Effective mass along ∇z from the ground state's density, in a hexagonal lattice with space group P6̄

In the infinite continuum, H = −∇² + (∇²√ρ)/√ρ has ground state √ρ, where

ρ = 1 − 0.15 C₁ − 0.2 C₂ + 0.2 C₃
C₁ = cos z
C₂ = [sin x − sin y − sin(x − y)] cos z
C₃ = sin(2x − y) − sin(x − 2y) − sin(x + y)

The coordinates are the phases of the reciprocal basis vectors, in which ∇² = ∂x² + ∂x∂y + ∂y² + 0.25∂z². For small k along ∇z the lowest band is φ|k|². Bound φ = m/m*, which is also a mean-field condensate's superfluid fraction at this density.

Bounds are rounded outwards (lower ones down, upper ones up). Percentages come from the printed numbers.

For periodic u, the state √ρ exp(iκ(z + u)) has energy κ²J, where J = ⟨ρ|∇(z + u)|²⟩ is a mean over the cell. The best u is exact to order κ², so φ = min J/0.25. Subdividing the cell proves 0.26 ≤ ρ ≤ 1.74, so φ ≥ 0.26. By Cauchy–Schwarz, any conserved current also gives a lower bound. A uniform one gives φ ≥ 1/⟨1/ρ⟩ ≥ 0.87, and straight streamlines (Leggett) the mean of each line's harmonic mean, φ ≥ 0.95. At fixed z, ρ averages to 1 − 0.15 cos z, so the best u(z) gives the harmonic mean of that, φ ≤ 0.989.

Any u has a residual r = ∇·ρ∇(z + u), and correcting it would lower J by exactly ⟨r (−∇·ρ∇)⁻¹ r⟩. Replacing ρ there by its extremes puts the minimum between J − R/0.26 and J − R/1.74, where R = ⟨r (−∇²)⁻¹ r⟩. These ten waves are needed, with −∇²f = tf:

wave | t | mean square
f₁ = sin z | 0.25 | 1/2
f₂ = [sin x − sin y − sin(x − y)] sin z | 1.25 | 3/4
f₃ = sin 2z | 1 | 1/2
f₄ = [sin x − sin y − sin(x − y)] sin 2z | 2 | 3/4
f₅ = [cos x + cos y + cos(x − y)] sin 2z | 2 | 3/4
f₆ = [sin(2x − y) − sin(x − 2y) − sin(x + y)] sin z | 3.25 | 3/4
f₇ = [cos(2x − y) + cos(x − 2y) + cos(x + y)] sin 2z | 4 | 3/4
f₈ = [cos 2x + cos 2y + cos(2x − 2y)] sin 2z | 5 | 3/4
f₉ = [cos(3x − y) + cos(2x − 3y) + cos(x + 2y)] sin z | 7.25 | 3/4
f₁₀ = [cos(3x − 2y) + cos(2x + y) + cos(x − 3y)] sin z | 7.25 | 3/4

∇z·∇C₁ = −0.25 f₁, ∇z·∇C₂ = −0.25 f₂ and ∇z·∇C₃ = 0. So u = 0 has r = 0.0375 f₁ + 0.05 f₂ and R = 0.0375²×(1/2)/0.25 + 0.05²×(3/4)/1.25 ≈ 0.004313, giving 0.933 ≤ φ ≤ 0.991, which gains nothing from below. Next vary u in f₁ and f₂.

−∇·(C₁∇f₁) = (1/4) f₃
−∇·(C₂∇f₁) = (1/4) f₄
−∇·(C₃∇f₁) = (1/4) f₆
−∇·(C₁∇f₂) = (3/4) f₄
−∇·(C₂∇f₂) = (3/8) f₃ − (1/2) f₅ + f₇ − (5/8) f₈
−∇·(C₃∇f₂) = −(11/8) f₉ + (11/8) f₁₀

With coefficients c₁ and c₂, J = 0.25 − 0.0375 c₁ − 0.075 c₂ + 0.125 c₁² + 0.9375 c₂². Near its minimum, u = 0.15 f₁ + 0.04 f₂ has J ≈ 0.24569 and
r = 0.008625 f₃ + 0.012 f₄ − 0.004 f₅ − 0.0075 f₆ + 0.008 f₇ − 0.005 f₈ + 0.011 f₉ − 0.011 f₁₀.
Then R ≈ 0.000151 (its largest parts being 36% from f₄, 25% from f₃ and 8.6% from f₆), so 0.9804 ≤ φ ≤ 0.9825. The best u has the symmetry of ∇z·∇ρ, and all such waves up to a cutoff give:

symmetrized waves in u | J/0.25 ≤ | φ ≥ | φ ≤ | width/(1 − φ) | time
4 with t ≤ 1.25 | 0.9826 | 0.9808 | 0.9824 | 8.9% | 14 ms
11 with t ≤ 3.25 | 0.98228 | 0.98152 | 0.98217 | 3.6% | 4 ms
25 with t ≤ 6.25 | 0.98220 | 0.98173 | 0.98213 | 2.2% | 1 ms
58 with t ≤ 11 | 0.982067 | 0.982027 | 0.982061 | 0.19% | 28 ms
134 with t ≤ 19.25 | 0.9820550 | 0.9820507 | 0.9820544 | 0.021% | 35 ms
307 with t ≤ 33.25 | 0.98205370 | 0.98205335 | 0.98205365 | 0.0017% | 49 ms

So 1.01827430 ≤ m*/m ≤ 1.01827462. Second order in ρ − 1 gives 1 − 0.004313/0.25, which is provably too high, by about 3.9% of 1 − φ. Along ∇x, φ lies in [0.9543, 0.9549], so that direction is heavier.

Changing the modulation gives:

ρ | second order | certified φ
1 − 0.075 C₁ − 0.1 C₂ + 0.1 C₃ | 0.9957 | [0.9956, 0.9957]
1 − 0.2 C₂ + 0.2 C₃ | 0.9940 | [0.9937, 0.9938]
1 − 0.15 C₁ + 0.2 C₃ | 0.9888 | [0.9886, 0.9887]
1 − 0.15 C₁ − 0.2 C₂ | 0.9828 | [0.9822, 0.9823]